Size consistency of a 2-RDM bound: one C–N π bond and two lone pairs of thiazole with its C4–H8 bond stretched to 2.55 Å, far from a copy

A. Thiazole (C₃H₃NS, SMILES c1cscn1, with its heavy atoms numbered from the left), with its C4–H8 bond stretched from 1.07 to 2.55 Å. Bond lengths in Å: C4–N 1.28. We keep 6 electrons in 4 localized RHF/6-31G orbitals, and freeze the other 38. Filled in the mean field: 1 = sp(N), 2 = π(C4–N), 3 = p(S). Empty: 4 = π*(C4–N).

B is a copy of A, with orbitals 5, 6, 7 and 8.

H = Σ h_pq E_pq + ½ Σ (pq|rs)(E_pq E_rs − δ_qr E_ps), where E_pq = a_p†a_q + b_p†b_q, and a and b annihilate up and down electrons. Our bounds are for this finite model, defined by these rounded integrals, with h_pq = h_qp, (pq|rs) = (qp|rs) = (rs|pq) and all others zero. All energies are in millihartree.
h11 = −2580, h22 = −2376, h33 = −1731, h44 = −1939, h55 = −2580, h66 = −2376, h77 = −1731, h88 = −1939, h23 = −23, h24 = 251, h34 = −141, h67 = −23, h68 = 251, h78 = −141
(11|11) = 722, (11|22) = 478, (11|33) = 195, (11|44) = 431, (22|22) = 488, (22|33) = 238, (22|44) = 462, (33|33) = 430, (33|44) = 276, (44|44) = 477, (55|55) = 722, (55|66) = 478, (55|77) = 195, (55|88) = 431, (66|66) = 488, (66|77) = 238, (66|88) = 462, (77|77) = 430, (77|88) = 276, (88|88) = 477
(12|12) = 37, (13|13) = 2, (14|14) = 31, (23|23) = 11, (24|24) = 133, (34|34) = 37, (56|56) = 37, (57|57) = 2, (58|58) = 31, (67|67) = 11, (68|68) = 133, (78|78) = 37
(11|23) = −23, (11|24) = −143, (11|34) = 56, (22|23) = 2, (22|24) = −53, (22|34) = 61, (33|23) = 8, (33|24) = 31, (33|34) = −52, (44|23) = 15, (44|24) = −2, (44|34) = 56, (55|67) = −23, (55|68) = −143, (55|78) = 56, (66|67) = 2, (66|68) = −53, (66|78) = 61, (77|67) = 8, (77|68) = 31, (77|78) = −52, (88|67) = 15, (88|68) = −2, (88|78) = 56
(12|13) = −6, (12|14) = −32, (13|14) = 6, (23|24) = 34, (23|34) = 6, (24|34) = 1, (56|57) = −6, (56|58) = −32, (57|58) = 6, (67|68) = 34, (67|78) = 6, (68|78) = 1

A and B are so far apart that they don't interact, but we treat them as one system, with one electron removed, so N = 11. Does the error of a lower bound add over the two, and how cheaply can we bound the energy E of the lowest doublet to within 0.7, using no density matrix that covers a whole molecule? The variational 2-RDM (two-electron reduced density matrix) lower bound, or bootstrap, is a semidefinite program. Its unknowns are the one- and two-body moments (expectation values), and it minimizes ⟨H⟩ under conditions that the true state meets. The moments that it finds, the minimizer, need not be those of any state. They can be taken real, and averaged over spin rotations, the changes of orbitals' signs that leave H unchanged and a common phase of A's orbitals. For an open shell, averaging over rotations makes the program smaller but the bound weaker. We start with the sum rules ⟨N⟩ = 11, ⟨E_pq N⟩ = 11⟨E_pq⟩ and ⟨S²⟩ = ¾, and with ⟨O†O⟩ ≥ 0 for every O that removes two electrons (the P condition), adds two (Q) or moves one (G). At each step we try further conditions, going on to larger ones, up to a limit, if none gains much. We shortlist them by their results, and from that list keep the cheapest that meets the target, or else the cheapest that gains at least three quarters as much as the best.

For orbital 1, say, α1 = a1†a1, β1 = b1†b1, α1′ = 1 − α1, n1 = E11, m1 = 2 − n1, S1 is its spin, and z1, s1 and d1 project on zero, single and double occupation. A configuration lists the number of electrons in each orbital. The upper bound comes from a trial state, here an equal mixture of the two degenerate lowest doublet eigenvectors, at −16023.35. Its main configurations, with their weights rounded down, are 22202210 34.1%, 22102220 34.1%, 22202120 11.5%, 21202220 11.5%, 20122220 1.0%, 22202012 1.0%. Numbers are computed in floating point unless they are called proved. Proved bounds are rounded outwards. Unproved energies and gains can be off by 1 in their last digit, as we round them so that they add up. Working uses the printed numbers, an expectation value given without working uses the unrounded moments, and a 0 may be a small number rounded.

The best way to share the electrons is A with 5 electrons and spin ½, at −7809.48, and B with 6 electrons and spin 0, at −8213.87, or the reverse. On each alone, P, Q and G leave gaps of 2.37 and 0.00, which add up to 2.37. H has no terms that link A and B, so equally good minimizers can differ in the moments that do, and a difference or violation there may cost no energy.

Step 1. P, Q and G give −16066.51, which leaves a gap of 43.16. We show a few of the moments, rounded, in units of 10⁻³. We mostly pick ones that differ a lot from the trial state's, or that a test below depends on.
moment | meaning | trial state | minimizer
m2 | holes in π(C4–N) of A | 189 | 256
m6 | holes in π(C4–N) of B | 189 | 256
m2n4 | holes in π(C4–N) of A times electrons in π*(C4–N) of A | 118 | 194
m3n4 | holes in p(S) of A times electrons in π*(C4–N) of A | 39 | 119
m6n8 | holes in π(C4–N) of B times electrons in π*(C4–N) of B | 118 | 194
m7n8 | holes in p(S) of B times electrons in π*(C4–N) of B | 39 | 119
E42² | a pair from π(C4–N) of A to π*(C4–N) of A | −284 | −354
Against the trial state, the minimizer changes the terms of H that move no electrons by −0.9. Among the others, it saves most on moving a pair from π(C4–N) of A to π*(C4–N) of A (−9.3), then a pair from π(C4–N) of B to π*(C4–N) of B (−9.3), then an electron from p(S) of A to π*(C4–N) of A (−5.3).

From the trial state to the minimizer, A's mean number of electrons goes 5.5000 → 5.5000, its variance 0.2500 → 0.0911 and its squared spin 0.3750 → 0.3510. A's energy changes by −21.58, and B's by −21.58.

At each step we separately build a bound on each molecule's own energy, and may reserve a numbered test for one of them, even if other kinds of test promise more. To find the other numbered tests, we scan thousands of simple inequalities at the minimizer, and pick a few that it breaks, favouring short ones with a large estimated gain.

(1) X = m1 + m2 + m3 − n4, or 6 less the electrons in molecule A, takes integer values, so X² ≥ X.
⟨X⟩ = ⟨m1 + m2 + m3 − n4⟩ = 18 + 256 + 334 − 108 = 500
⟨X²⟩ = ⟨m1 + m2 + m3 + n4 + 2 z1 + 2 z2 + 2 z3 + 2 d4 + 2 m1m2 + 2 m1m3 − 2 m1n4 + 2 m2m3 − 2 m2n4 − 2 m3n4⟩ = 18 + 256 + 334 + 108 + 2(2) + 2(43) + 2(14) + 2(52) + 2(4) + 2(1) − 2(15) + 2(24) − 2(194) − 2(119) = 340
⟨½X(X − 1)⟩ = ½(340) − ½(500) = −80, which is impossible. The trial state gives 0.

(2) X = α6′ + β6′ + β7′ − α8 − β8 takes integer values, so X(X − 1) ≥ 0.
⟨½X(X − 1)⟩ = ⟨α8 + β8 + α6′β6′ + α6′β7′ + β6′β7′ − α6′α8 − β6′α8 − α6′β8 − β6′β8 − β7′α8 − β7′β8 + α8β8⟩ = 54 + 54 + 43 + 7 + 5 − 49 − 48 − 48 − 49 − 28 − 32 + 52 = −39, which is impossible. The trial state gives 2.4.

(3) Let F be the part of H on molecule B.
Diagonalizing it for each number of electrons and spin that can occur there, and rounding down to eighths, shows that F is at least: (0, 0) 0, (1, ½) −2580, (2, 0) −4471.875, (2, 1) −4559.875, (3, ½) −6003.125, (3, 3/2) −5910.125, (4, 0) −7056.75, (4, 1) −7055.75, (4, 2) −6797, (5, ½) −7809.5, (5, 3/2) −7551, (6, 0) −8213.875, (6, 1) −7961.25, (7, ½) −7997.375, (8, 0) −7317.
With X = n5 + n6 + n7 + n8 − 5, it follows that F ≥ L = −7809.875 − 404 X. This is a subsystem constraint.
As plain numbers, the minimizer has ⟨F⟩ = −8033.25 and ⟨X⟩ = 0.5, so ⟨F − L⟩ = −8033.25 + 7809.875 + 404(0.5) = −21.375, which is impossible. The trial state gives 0.2.

Erdahl's T1 condition is ⟨O†O + OO†⟩ ≥ 0 for any sum O of products of three annihilators. The three-body terms cancel. T2 is like T1, but for products of a creator followed by two annihilators. T2′ extends T2 by letting each of its two squares add its own single annihilators, on any of the same orbitals, to O. Braces limit O to some orbitals. Three sets in braces give the orbitals for each of O's three factors. Doublet or quartet limits O to that spin. We can ask that a few orbitals have a positive reduced density matrix, with only the electron numbers and spins that the other orbitals can complete. Its higher moments are new unknowns, shared with any other condition on those orbitals.
A condition's cost is its number of Lagrange multipliers: one for an equation or inequality, and r(r + 1)/2 for each spin block with r rows, which makes 6304 for P, Q and G. Its least eigenvalue is that of its matrix at the current minimizer, in the moments' units, with a row for each distinct product of operators. Its gain is the rise in the bound when we add it and solve again. A density matrix has a row for each allowed state. Higher moments are chosen to make the least eigenvalue as large as possible, even where kept conditions share them.
We usually include T1 or T2 on one whole molecule, drawn at random. To search for good orbitals for another condition, we estimate the gains of many choices, solve with up to three of the most promising, and list the best. Other candidates may just take the orbitals of a numbered test. In all we solve with 15 conditions, and list 10.
condition | cost | least eigenvalue | gain
(1) alone | 1 | – | 30.22
(2) alone | 1 | – | 5.72
(3) alone | 1 | – | 18.83
density matrix of {6,7,8} | 104 | −2.1 | 16.06
quartet T1 on {2,3,4,6,7,8} | 210 | −22 | 13.10
T1 on {5,6,7,8} | 220 | −29 | 13.16
quartet T2 on {4,6,7,8}†{3,7,8}{6,7,8} | 300 | −9.3 | 2.04
T2′ on {2,3,4}†{2,3}{3,4} | 423 | −15 | 2.31
T1 on {3,8}{4,6,8}{2,4,6,7} | 771 | −25 | 19.97
T2 on {2,3,4,7,8}†{2,3}{2,3,4} | 940 | −14 | 3.30
We keep (1) alone, and the gap falls to 12.94.

Step 2.
moment | meaning | trial state | minimizer
d8 | π*(C4–N) of B doubly occupied | 26 | 37
n4n8 | electrons in π*(C4–N) of A times electrons in π*(C4–N) of B | 5 | 98
S2·S6 | spin correlation of π(C4–N) of A and π(C4–N) of B | 0 | 13
S7·S8 | spin correlation of p(S) of B and π*(C4–N) of B | −5 | −8
E43 | an electron from p(S) of A to π*(C4–N) of A | 2 | 41

A's mean number of electrons goes 5.5000 → 5.5000, its variance 0.2500 → 0.2500 and its squared spin 0.3750 → 0.3514. A's energy changes by −6.47, and B's by −6.47.

(4) The spin of p(S) of B can couple to π*(C4–N) of B only while that holds one electron, and S7·S8 is −¾ in a singlet and ¼ in a triplet. So S7·S8 ≥ −¾ s8.
⟨¾ s8 + S7·S8⟩ = ¾(4) + (−8) = −5, which is impossible. The trial state gives 8.4. Mixing in 5/13.4 ≈ 37% of the trial state would repair it, so alone it can close at most that much of the gap.

(5) This tests the amplitude for moving an electron from π(C4–N) of B to p(S) of B with the T2 operators u = b4†b6a8 and v = b4†a7b8, writing (u,v) for ⟨u†v + vu†⟩.
(u,u) = ⟨β4′β6α8 + β4β6′α8′⟩ = ⟨α8 + β4β6′ − β4α8 − β6′α8⟩ = 39 + 13 − 24 − 36 = −8, which is already impossible
(v,v) = ⟨β4′α7β8 + β4α7′β8′⟩ = ⟨β8 + β4α7′ − β4β8 − α7′β8⟩ = 39 + 4 − 25 − 21 = −3, which is already impossible
(u,v) = ⟨−a7†b8†b6a8⟩ = 5
For O = 2u − v, (O,O) = 4(−8) + (−3) − 4(5) = −55, which is impossible. The trial state gives 41. So alone it can close at most 55/96 ≈ 57% of the gap.

A triangle inequality says that the probabilities of an occupation pattern on three spin orbitals and of its opposite have a nonnegative sum.
We solve with 14 conditions, and list 11.
condition | cost | least eigenvalue | gain
(5) alone | 1 | – | 1.15
(4) alone | 1 | – | 0.11
(4) for every choice of orbitals | 56 | – | 0.24
T1 on {5,6,7,8} | 220 | −17 | 3.34
quartet T1 on {1,2,3,4,6,7,8} | 630 | −8.3 | 1.33
T1 on {3,8}{4,6,8}{2,4,6,7} | 771 | −15 | 3.89
quartet T2 on {6,7,8}†{2,4,6,7,8}{3,4,6,7,8} | 1035 | −18 | 2.47
all triangle inequalities | 1120 | −9.4 | 3.02
T2′ on {4,8}†{4,8}{2,3,6,7} | 1126 | −20 | 3.45
doublet T2 on {4,7,8}†{4,8}{2,3,6,7} | 1176 | −21 | 2.93
T1 on {2,3,6,7}{2,3,6,7}{3,4,6,7,8} | 1514 | −18 | 4.87
We keep T1 on {3,8}{4,6,8}{2,4,6,7}, and the gap falls to 9.05.

Step 3. The unit is now 10⁻⁴.
moment | meaning | trial state | minimizer
m3 | holes in p(S) of A | 3780 | 3329
m3m6 | holes in p(S) of A times holes in π(C4–N) of B | 207 | 24
m7n8 | holes in p(S) of B times electrons in π*(C4–N) of B | 391 | 847
n4n8 | electrons in π*(C4–N) of A times electrons in π*(C4–N) of B | 46 | 606
E87 | an electron from p(S) of B to π*(C4–N) of B | 22 | 391

A's mean number of electrons goes 5.5000 → 5.5287, its variance 0.2500 → 0.2492 and its squared spin 0.3750 → 0.3383. A's energy changes by −16.26, and B's by +7.21.

(6) X = α3′ + β5′ + α6′ + α7′ − α8 takes integer values, so X(X − 1) ≥ 0.
⟨½X(X − 1)⟩ = ⟨α8 + α3′β5′ + α3′α6′ + α3′α7′ − α3′α8 + β5′α6′ + β5′α7′ − β5′α8 + α6′α7′ − α6′α8 − α7′α8⟩ = 377 + 4 + 6 + 2 − 32 + 3 + 5 − 55 + 176 − 325 − 228 = −67, which is impossible. The trial state gives 2.2.

We solve with 12 conditions, and list 7.
condition | cost | least eigenvalue | gain
(6) alone | 1 | – | 0.47
quartet T2 on {2,3,4,8} | 300 | −57 | 1.28
quartet T1 on {2,3,4,5,6,7,8} | 630 | −25 | 0.04
density matrix of {2,3,4,8} | 847 | −4.2 | 3.46
T2′ on {2,3,4,8}†{2,4}{2,3,4} | 898 | −115 | 2.55
T2 on {2,3,4,7,8}†{2,4}{2,3,4} | 940 | −102 | 1.89
T2 on {1,2,3,4} | 2380 | −90 | 2.01
We keep the density matrix of {2,3,4,8}, and the gap falls to 5.59.

Step 4.
moment | meaning | trial state | minimizer
m3 | holes in p(S) of A | 3780 | 3101
m6 | holes in π(C4–N) of B | 1889 | 2281
S2·S7 | spin correlation of π(C4–N) of A and p(S) of B | 0 | 25
S4·S7 | spin correlation of π*(C4–N) of A and p(S) of B | 0 | 50
E87 | an electron from p(S) of B to π*(C4–N) of B | 22 | 335
Against the trial state, the minimizer changes the terms of H that move no electrons by +4.9. Among the others, it saves most on moving an electron from p(S) of B to π*(C4–N) of B (−4.0), then an electron from π(C4–N) of B to p(S) of B (−3.2), then a pair from π(C4–N) of B to π*(C4–N) of B (−2.1).

A's mean number of electrons goes 5.5000 → 5.5826, its variance 0.2500 → 0.2432 and its squared spin 0.3750 → 0.3135. A's energy changes by −34.41, and B's by +28.82.

(7) Let T = S2 + S3 + S4, the spin of π(C4–N) of A, p(S) of A and π*(C4–N) of A, and R = S − T. They must couple to spin ½, so T·S = ½(S² + T² − R²) is 0 if T² = 0, and otherwise has these ranges: T² = ¾, −¼ to ¾; T² = 2, −½ to 1; T² = 15/4, −¾ to 5/4. So T² − T·S ≥ 0.
⟨T·R⟩ = ⟨S1·S2 + S2·S5 + S2·S6 + S2·S7 + S2·S8 + S1·S3 + S3·S5 + S3·S6 + S3·S7 + S3·S8 + S1·S4 + S4·S5 + S4·S6 + S4·S7 + S4·S8⟩ = 1 + 16 + 15 + 25 + 0 + 10 + 1 + 0 + 0 + 0 + 3 + 12 + 0 + 50 + 0 = 133
With T·S = T² + T·R, ⟨T² − T·S⟩ = ⟨−T·R⟩ = −133, which is impossible. The trial state gives 0.

(8) Let F be the part of H on molecule A.
Diagonalizing it for each number of electrons and spin that can occur there shows that F is at least: (0, 0) 0, (1, ½) −2580, (2, 0) −4471.875, (2, 1) −4559.875, (3, ½) −6003.125, (3, 3/2) −5910.125, (4, 0) −7056.75, (4, 1) −7055.75, (4, 2) −6797, (5, ½) −7809.5, (5, 3/2) −7551, (6, 0) −8213.875, (6, 1) −7961.25, (7, ½) −7997.375, (8, 0) −7317.
With X = n1 + n2 + n3 + n4 − 6 and T = S1 + S2 + S3 + S4, it follows that F ≥ L = −8214 − 230 X + 110 X² + 86 T².
As plain numbers, the minimizer has ⟨F⟩ = −8046.08, ⟨X⟩ = −0.4174, ⟨X²⟩ = 0.4174 and ⟨T²⟩ = 0.3135, so ⟨F − L⟩ = −8046.08 + 8214 + 230(−0.4174) − 110(0.4174) − 86(0.3135) ≈ −0.96, which is impossible. The trial state gives 0.08.

We solve with 14 conditions, and list 11.
condition | cost | least eigenvalue | gain
(8) alone | 1 | – | 0.05
(7) alone | 1 | – | 0.68
(7) for every choice of orbitals | 56 | – | 1.24
density matrix of {6,7,8} | 104 | −8.2 | 2.56
doublet T2 on {6,7,8}†{6,8}{7,8} | 231 | −81 | 1.11
T2 on {6,7,8}†{6,8}{7,8} | 276 | −81 | 1.44
T2′ on {7,8}†{6,7,8}{6,7,8} | 321 | −103 | 1.71
quartet T1 on {1,2,3,5,6,7,8} | 630 | −4.7 | 0.01
T2′ on {2,3,4,8}†{2,4}{2,3,4} | 898 | 0.51 | 0.00
all triangle inequalities | 1120 | −22 | 0.06
T2 on {5,6,7,8} | 2380 | −100 | 1.78
The last addition has cut the gain of T2′ on {2,3,4,8}†{2,4}{2,3,4} from 2.55 to 0.00. We keep the density matrix of {6,7,8}, and the gap falls to 3.03.

Step 5.
moment | meaning | trial state | minimizer
m1 | holes in sp(N) of A | 21 | 111
m7 | holes in p(S) of B | 3780 | 3391
m5n8 | holes in sp(N) of B times electrons in π*(C4–N) of B | 35 | 160
m7n8 | holes in p(S) of B times electrons in π*(C4–N) of B | 391 | 496
E32 | an electron from π(C4–N) of A to p(S) of A | 2053 | 2190

A's mean number of electrons goes 5.5000 → 5.4603, its variance 0.2500 → 0.2484 and its squared spin 0.3750 → 0.4099. A's energy changes by +14.61, and B's by −17.64.

(9) This tests the amplitude for moving an electron from π(C4–N) of B to p(S) of B with the T1 operators u = a6a7b8, v = a6b6a8, w = a5b5a8 and x = a7b7a8.
(u,u) = ⟨α6α7β8 + α6′α7′β8′⟩ = ⟨β8 + α6′α7′ − α6′β8 − α7′β8⟩ = 364 + 85 − 306 − 109 = 34
(v,v) = ⟨α6β6α8 + α6′β6′α8′⟩ = ⟨α8 + α6′β6′ − α6′α8 − β6′α8⟩ = 364 + 317 − 310 − 306 = 65
(w,w) = ⟨α5β5α8 + α5′β5′α8′⟩ = ⟨α8 + α5′β5′ − α5′α8 − β5′α8⟩ = 364 + 20 − 37 − 43 = 304
(x,x) = ⟨α7β7α8 + α7′β7′α8′⟩ = ⟨α8 + α7′β7′ − α7′α8 − β7′α8⟩ = 364 + 64 − 139 − 109 = 180
(u,v) = ⟨−a7†b8†b6a8⟩ = 40
(u,w) = 0
(u,x) = ⟨a8†b7†b8a6⟩ = −40
(v,w) = ⟨a6†b6†b5a5⟩ = 75
(v,x) = ⟨a7†b7†b6a6⟩ = −8
(w,x) = ⟨a7†b7†b5a5⟩ = −9
For O = 7u − 5v + w + x, (O,O) = 49(34) + 25(65) + 304 + 180 − 70(40) + 14(0) + 14(−40) − 10(75) − 10(−8) + 2(−9) = −273, which is impossible. The trial state gives 392. So alone it can close at most 273/665 ≈ 41% of the gap.

(10) Let F be the part of H on molecule B.
Diagonalizing it for each number of electrons and spin that can occur there shows that F is at least: (0, 0) 0, (1, ½) −2580, (2, 0) −4471.875, (2, 1) −4559.875, (3, ½) −6003.125, (3, 3/2) −5910.125, (4, 0) −7056.75, (4, 1) −7055.75, (4, 2) −6797, (5, ½) −7809.5, (5, 3/2) −7551, (6, 0) −8213.875, (6, 1) −7961.25, (7, ½) −7997.375, (8, 0) −7317.
With X = n5 + n6 + n7 + n8 − 6 and T = S5 + S6 + S7 + S8, it follows that F ≥ L = −8214 − 230 X + 110 X² + 86 T².
As plain numbers, the minimizer has ⟨F⟩ = −8029.32, ⟨X⟩ = −0.4603, ⟨X²⟩ = 0.4603 and ⟨T²⟩ = 0.3471, so ⟨F − L⟩ = −8029.32 + 8214 + 230(−0.4603) − 110(0.4603) − 86(0.3471) ≈ −1.67, which is impossible. The trial state gives 0.08.

We solve with 19 conditions, and list 12.
condition | cost | least eigenvalue | gain
(9) alone | 1 | – | 0.04
(10) alone | 1 | – | 0.06
doublet T2 on {2,3,4}†{8}{6,7,8} | 120 | −13 | 0.05
T1 on {1,2,3,4} | 220 | −20 | 0.31
T1 on {5,6,7,8} | 220 | −22 | 0.37
T2′ on {6,7}†{2,3,4}{2,3,4} | 427 | −16 | 0.07
quartet T1 on {1,2,3,4,5,6,7} | 630 | 0.45 | 0.00
quartet T2 on {2,5,6,7,8}†{4,6,7,8}{5,6,7,8} | 1275 | −3.9 | 0.01
T2′ on {5,6,7,8}†{6,7,8}{5,6,7,8} | 2646 | −50 | 1.15
T1 on {3,4,5,6,7,8} | 2695 | −22 | 0.38
T2′ on {5,6,7,8} | 2928 | −51 | 1.26
T2 on {2,5,6,7,8}†{5,6,7,8}{5,6,7,8} | 3705 | −22 | 0.16
We keep T2′ on {5,6,7,8}†{6,7,8}{5,6,7,8}, and the gap falls to 1.88.

Step 6.
moment | meaning | trial state | minimizer
m1 | holes in sp(N) of A | 21 | 118
m7 | holes in p(S) of B | 3780 | 3371
m1n4 | holes in sp(N) of A times electrons in π*(C4–N) of A | 35 | 198
E32 | an electron from π(C4–N) of A to p(S) of A | 2053 | 2244
E43² | a pair from p(S) of A to π*(C4–N) of A | −421 | −630

A's mean number of electrons goes 5.5000 → 5.4468, its variance 0.2500 → 0.2472 and its squared spin 0.3750 → 0.4158. A's energy changes by +19.79, and B's by −21.67.

(11) This tests the amplitude for moving a pair from π(C4–N) of A to π*(C4–N) of A with the T1 operators u = a1a4b4, v = a1a2b2 and w = a1a3b3.
(u,u) = ⟨α1α4β4 + α1′α4′β4′⟩ = ⟨α1′ − α1′α4 − α1′β4 + α4β4⟩ = 229
(v,v) = ⟨α1α2β2 + α1′α2′β2′⟩ = ⟨1 − α1′ − α2′ − β2′ + α1′α2′ + α1′β2′ + α2′β2′⟩ = 8187
(w,w) = ⟨α1α3β3 + α1′α3′β3′⟩ = ⟨1 − α1′ − α3′ − β3′ + α1′α3′ + α1′β3′ + α3′β3′⟩ = 6023
(u,v) = ⟨a4†b4†b2a2⟩ = −1407
(u,w) = ⟨a4†b4†b3a3⟩ = −315
(v,w) = ⟨a3†b3†b2a2⟩ = −25
For O = 18u + 3v + w, (O,O) = 324(229) + 9(8187) + 6023 + 108(−1407) + 36(−315) + 6(−25) = −9544, which is impossible. The trial state gives 1799. So alone it can close at most 9544/11343 ≈ 84% of the gap.

We solve with 16 conditions, and list 12. From a long list like this one we also drop some at random, but never the best of all.
condition | cost | least eigenvalue | gain
(11) alone | 1 | – | 0.14
T1 on {5,6,7,8} | 220 | −2.8 | 0.01
T1 on {1,2,3,4} | 220 | −30 | 0.57
density matrix of {1,2,4,7} | 847 | −0.85 | 0.43
all triangle inequalities | 1120 | 0 | 0.00
quartet T1 | 1596 | 0 | 0.00
density matrices of {1,2,4,6} and {1,2,4,7} | 1694 | −0.85 | 0.51
quartet T2 on {1,2,3,4,5,6,8}†{1,3,4,5,8}{2,3,4,5,8} | 5565 | −12 | 0.01
T1 on {1,2,3,4,6,7,8} | 6958 | −30 | 0.58
all of T1 | 15792 | −30 | 0.61
T2 on {1,2,3,4,6,7}†{1,2,3,4}{1,3,4,6,7} | 20961 | −29 | 0.44
quartet T2 | 25200 | −12 | 0.01
The last addition has raised the gain of T1 on {1,2,3,4} from 0.31 to 0.57. We keep T1 on {1,2,3,4}, and the gap falls to 1.31.

We stop here, at our limit of six steps.

In place of our additions, the density matrices of {1,2,3,4} and {5,6,7,8} would treat each molecule exactly, cost 1694 and leave 0.00. Since H conserves A's number of electrons, we could also fix it with further sum rules, and take the least of the bounds for all possible numbers. For those nearest the trial state's, P, Q and G alone then give −15062.99 for 4, −16026.68 for 5, −16026.68 for 6 and −15062.99 for 7.

Our six additions cost 4589, and fall short of the target. Leaving out each addition in turn would lose 5.68, 0.00, 1.81, 0.11, 1.41 and 0.57. For comparison, P, Q and G would leave 17.10 with all of T1 at a cost of 15792, or 28.31 with all of T2′ at a cost of 164856.

For the member of the multiplet with Sz = S, which S₊ annihilates, instead of the average over rotations, P, Q and G alone would cost 18200 and leave an energy gap of 27.41.

For the conditions that we kept, the Lagrange multipliers write H as a constant plus terms with nonnegative expectation values (a sum-of-squares certificate, too long to print). Rounding them and the trial state, checking in exact arithmetic and rounding the result outwards proves −16024.66 ≤ E ≤ −16023.34.
Evaluating the certificate in the trial state shows where the remaining gap is, rounded so as to add up: 0.07 in P, 0.10 in Q, 0.39 in G, 0.03 in T1 on {3,8}{4,6,8}{2,4,6,7}, 0.21 in the density matrix of {2,3,4,8}, 0.03 in the density matrix of {6,7,8}, 0.12 in T2′ on {5,6,7,8}†{6,7,8}{5,6,7,8} and 0.36 in T1 on {1,2,3,4}. The other condition has under 0.01.